Proving Temple's hypothesis for ¹Σg⁺, ³Σu⁺ and ¹Σu⁺ in LiHe₂⁵⁺ (line, R = 2 bohr)

Two electrons move in the continuum around fixed nuclei: He(1), Li and He(2) lie on a line in that order, with spacing R, where R = 2. In atomic units Ĥ = h₁ + h₂ + 1/r₁₂, with h = −∇²/2 − 2/r_He(1) − 3/r_Li − 2/r_He(2). Energies omit the nuclear repulsion, 2·6/2 + 4/4 = 7. The point group is D∞h, of whose rotations about the z axis only multiples of 45° are used to sort the states. In each of the sectors ¹Σg⁺ (totally symmetric), ³Σu⁺ (transforming like z) and ¹Σu⁺, the levels are E₀ ≤ E₁ ≤ …, with each multiplet counted once. How much repulsion must a bound on E₁ keep for Temple's inequality to bound E₀?

Bounds are rounded outwards (lower ones and ρ down, upper ones up). Gaps and widths come from the printed numbers, and the gaps are rounded up.

For a normalized ψ of K symmetrized correlated Gaussians, λ = ⟨Ĥ⟩ is an upper bound and r = (Ĥ − λ)ψ is the residual. If λ < ρ ≤ E₁, then (Ĥ − E₀)(Ĥ − ρ) ≥ 0, which gives Temple's E₀ ≥ λ − ‖r‖²/(ρ − λ). Even with half its kinetic energy, h is certified to stay above −12.9. So with T the electrons' kinetic energy and any s > 0, Ĥ + c ≥ (T + s)/2 for c = 25.8 + s/2. Dividing the product by Ĥ + c discounts the residual's short wavelengths, and gives the weighted bound E₀ ≥ λ − μ(ρ + c)/(ρ − λ) for a certified μ ≥ 2⟨r|(T + s)⁻¹|r⟩. Both norms are rounded up far enough to cover the rounding of λ.

The states of h below −1.2 are counted by the eigenvalues above 1 of its Birman–Schwinger kernel. Expanding that in 1950 Sturmians, with a bound on the rest, shows that eigenvalue number 27 is at most 0.976, so there are only 26: 6×σg + 4×σu + 3×πu + 2×πg + δg + δu + φu. Gaussian orbitals |i⟩ approximate those, and 2×πu + 2×σg + πg + 2×σu more, marked °, allow for correlation. Bounds on their residuals prove h ≥ Σ eᵢ|i⟩⟨i| − 1.2(1 − P), where P projects on all 36. These are the main ones used below, with their radius about the centre of charge, their mean inverse distance from each kind of centre (which shows where they sit) and their e:

orbital | √⟨r²⟩ | ⟨1/r_He(1)⟩ | ⟨1/r_Li⟩ | e
1σg | 0.582 | 0.50 | 2.99 | −6.505
1σu | 1.94 | 1.07 | 0.59 | −4.101
2σg | 2.03 | 1.13 | 0.60 | −4.006
1πu | 1.55 | 0.46 | 0.85 | −2.894
2σu | 1.8 | 0.71 | 0.85 | −2.613
3σg | 1.9 | 0.52 | 0.87 | −2.559
1πg | 2.3 | 0.50 | 0.51 | −2.189
4σg | 3.1 | 0.44 | 0.47 | −1.859
3σu | 3.1 | 0.46 | 0.37 | −1.810
4σu | 3.7 | 0.37 | 0.40 | −1.354
7σg° | 2.2 | 0.67 | 2.08 | −0.650
5σu° | 2.6 | 0.72 | 1.08 | −0.426
6σu° | 1.9 | 1.32 | 0.80 | −0.041

Without repulsion a configuration has its bare energy, the sum of its e. A state with an electron outside P is only known to lie above −6.505 − 1.2 = −7.705, a ceiling on every bound from these orbitals. Bazley's projection restores part of the repulsion: by Cauchy–Schwarz, 1/r₁₂ is at least the operator that is (Q r₁₂ Q)⁻¹ on a set Q of configurations and 0 elsewhere, so that replacement lowers every level. A bound is set either by an eigenvalue of the matrix inside Q or by something left outside. Q starts from the lowest two configurations. Each later step adds the lowest one outside if that holds the bound down, and otherwise the one that gains most at that step. The first few give a certificate: with their bare energies D on a diagonal and a rounded matrix M ≥ Q r₁₂ Q, completing squares in D + M⁻¹ − x leaves as many negative ones as there are eigenvalues below x. That is done with the exact M⁻¹ and shown rounded, without terms under 0.0005, and rounding M and x can leave it a little below the table's row for the same configurations. The conclusions use each table's last row, and not these short certificates. Each table also shows how far below λ the two bounds on E₀ fall with that ρ, rounded up.

¹Σg⁺ has 8·9/2 (σg⊗σg) + 6·7/2 (σu⊗σu) + 5·6/2 (πu⊗πu) + 3·4/2 (πg⊗πg) + 1·2/2 (δg⊗δg) + 1·2/2 (δu⊗δu) + 1·2/2 (φu⊗φu) = 81 configurations. With K = 128 (22 s), λ = −11.3034501, ‖r‖² = 0.420, s = 5, c = 28.3 and μ = 3.27×10⁻⁶.

added to Q | its bare energy | ρ set by | ρ | ρ − λ | Temple gap | weighted gap
nothing |  | 1σg 2σg | −10.511 | 0.7924501 | 0.531 | 0.0000735
(1σg)² | −6.505 − 6.505 = −13.010 | 1σg 2σg | −10.511 | 0.7924501 | 0.531 | 0.0000735
1σg 2σg | −6.505 − 4.006 = −10.511 | Q's matrix | −10.001 | 1.3024501 | 0.323 | 0.0000460
1σg 4σg | −6.505 − 1.859 = −8.364 | Q's matrix | −9.990 | 1.3134501 | 0.320 | 0.0000456
1σg 3σg | −6.505 − 2.559 = −9.064 | Q's matrix | −9.981 | 1.3224501 | 0.318 | 0.0000453
1σg 7σg° | −6.505 − 0.650 = −7.155 | Q's matrix | −9.975 | 1.3284501 | 0.317 | 0.0000452
(1σu)² | −4.101 − 4.101 = −8.202 | Q's matrix | −9.970 | 1.3334501 | 0.315 | 0.0000450
all 81 |  | Q's matrix | −9.951 | 1.3524501 | 0.311 | 0.0000444

Dropping the repulsion already gives ρ > λ. For the first three, with x = −9.991:

rows of M | rows of M⁻¹, to four decimals | diagonal of D + M⁻¹ − x
0.735  −0.159  −0.067 | 1.3900  0.1172  0.0449 | −1.6290
−0.159  2.021  −0.351 | 0.1172  0.5150  0.0631 | −0.0050
−0.067  −0.351  2.987 | 0.0449  0.0631  0.3432 | 1.9702

The quadratic form is about 1.970(v₃ + 0.023v₁ + 0.032v₂)² − 1.630(v₁ − 0.071v₂)² + 0.0012v₂². Outside Q nothing is below 1σg 3σg at −9.064, so E₁ ≥ −9.991, against the table's −9.990.

³Σu⁺ has 8·6 (σg⊗σu) + 5·3 (πu⊗πg) + 1·1 (δg⊗δu) = 64 configurations. With K = 256 (82 s), λ = −10.0551719, ‖r‖² = 0.253, s = 5, c = 28.3 and μ = 1.29×10⁻⁶.

added to Q | its bare energy | ρ set by | ρ | ρ − λ | Temple gap | weighted gap
nothing |  | 1σg 2σu | −9.118 | 0.9371719 | 0.270 | 0.0000265
1σg 1σu | −6.505 − 4.101 = −10.606 | 1σg 2σu | −9.118 | 0.9371719 | 0.270 | 0.0000265
1σg 2σu | −6.505 − 2.613 = −9.118 | Q's matrix | −8.499 | 1.5561719 | 0.163 | 0.0000165
1σg 4σu | −6.505 − 1.354 = −7.859 | Q's matrix | −8.482 | 1.5731719 | 0.161 | 0.0000163
1σg 5σu° | −6.505 − 0.426 = −6.931 | Q's matrix | −8.465 | 1.5901719 | 0.160 | 0.0000161
1σg 6σu° | −6.505 − 0.041 = −6.546 | Q's matrix | −8.457 | 1.5981719 | 0.159 | 0.0000161
2σu 3σg | −2.613 − 2.559 = −5.172 | Q's matrix | −8.453 | 1.6021719 | 0.158 | 0.0000160
all 64 |  | Q's matrix | −8.431 | 1.6241719 | 0.156 | 0.0000158

Dropping the repulsion already gives ρ > λ. For the first three, with x = −8.483:

rows of M | rows of M⁻¹, to four decimals | diagonal of D + M⁻¹ − x
1.968  −0.381  −0.003 | 0.5319  0.1229  0.0166 | −1.5911
−0.381  1.712  −0.464 | 0.1229  0.6341  0.0836 | −0.0009
−0.003  −0.464  3.524 | 0.0166  0.0836  0.2948 | 0.9188

The quadratic form is about −1.591(v₁ − 0.077v₂ − 0.010v₃)² + 0.919(v₃ + 0.092v₂)² + 0.0008v₂². Outside Q nothing is below 1σg 3σu at −8.315, so E₁ ≥ −8.483, against the table's −8.482.

¹Σu⁺ has 8·6 (σg⊗σu) + 5·3 (πu⊗πg) + 1·1 (δg⊗δu) = 64 configurations. With K = 256 (69 s), λ = −10.0321023, ‖r‖² = 0.263, s = 5, c = 28.3 and μ = 1.29×10⁻⁶.

added to Q | its bare energy | ρ set by | ρ | ρ − λ | Temple gap | weighted gap
nothing |  | 1σg 2σu | −9.118 | 0.9141023 | 0.288 | 0.0000271
1σg 1σu | −6.505 − 4.101 = −10.606 | 1σg 2σu | −9.118 | 0.9141023 | 0.288 | 0.0000271
1σg 2σu | −6.505 − 2.613 = −9.118 | Q's matrix | −8.437 | 1.5951023 | 0.165 | 0.0000161
1σg 4σu | −6.505 − 1.354 = −7.859 | Q's matrix | −8.413 | 1.6191023 | 0.163 | 0.0000159
1σg 5σu° | −6.505 − 0.426 = −6.931 | Q's matrix | −8.380 | 1.6521023 | 0.160 | 0.0000156
1σg 6σu° | −6.505 − 0.041 = −6.546 | Q's matrix | −8.361 | 1.6711023 | 0.158 | 0.0000154
1πu 1πg | −2.894 − 2.189 = −5.083 | Q's matrix | −8.360 | 1.6721023 | 0.158 | 0.0000154
all 64 |  | Q's matrix | −8.346 | 1.6861023 | 0.156 | 0.0000153

Dropping the repulsion already gives ρ > λ. For the first three, with x = −8.414:

rows of M | rows of M⁻¹, to four decimals | diagonal of D + M⁻¹ − x
1.916  −0.452  −0.030 | 0.5617  0.1669  0.0289 | −1.6303
−0.452  1.609  −0.506 | 0.1669  0.7006  0.1025 | −0.0034
−0.030  −0.506  3.508 | 0.0289  0.1025  0.3001 | 0.8551

The quadratic form is about −1.630(v₁ − 0.102v₂ − 0.018v₃)² + 0.856(v₃ + 0.123v₂)² + 0.0007v₂². Outside Q nothing is below 1σg 3σu at −8.315, so E₁ ≥ −8.414, against the table's −8.413.

Below, E₀ is enclosed by λ and the smallest gap. Separate Ritz calculations bound E₁ from above. The width of E₀'s enclosure is given relative to the ionization energy (the ion's ground energy, from a separate trial function, less this level's upper bound: −6.503 + 11.303 = 4.800 for ¹Σg⁺, −6.503 + 10.055 = 3.552 for ³Σu⁺, −6.503 + 10.032 = 3.529 for ¹Σu⁺).

sector | leading configurations of E₀ → E₁ (uncertified) | E₀ | width | E₁ | E₁ − E₀
¹Σg⁺ | (1σg)² (95%) → 1σg 2σg (96%) | [−11.3034945, −11.3034501] | 0.00093% | [−9.951, −9.921] | [1.352, 1.383]
³Σu⁺ | 1σg 1σu (99%) → 1σg 2σu (96%) | [−10.0551877, −10.0551719] | 0.00044% | [−8.431, −8.405] | [1.624, 1.651]
¹Σu⁺ | 1σg 1σu (98%) → 1σg 2σu (92%) | [−10.0321176, −10.0321023] | 0.00043% | [−8.346, −8.295] | [1.686, 1.738]

The lowest triplet is ³Σu⁺, as the same methods give ³Σg⁺ ≥ −9.993, ³Πu ≥ −8.711, ³Πg ≥ −8.223 and at least −7.895 in every other sector.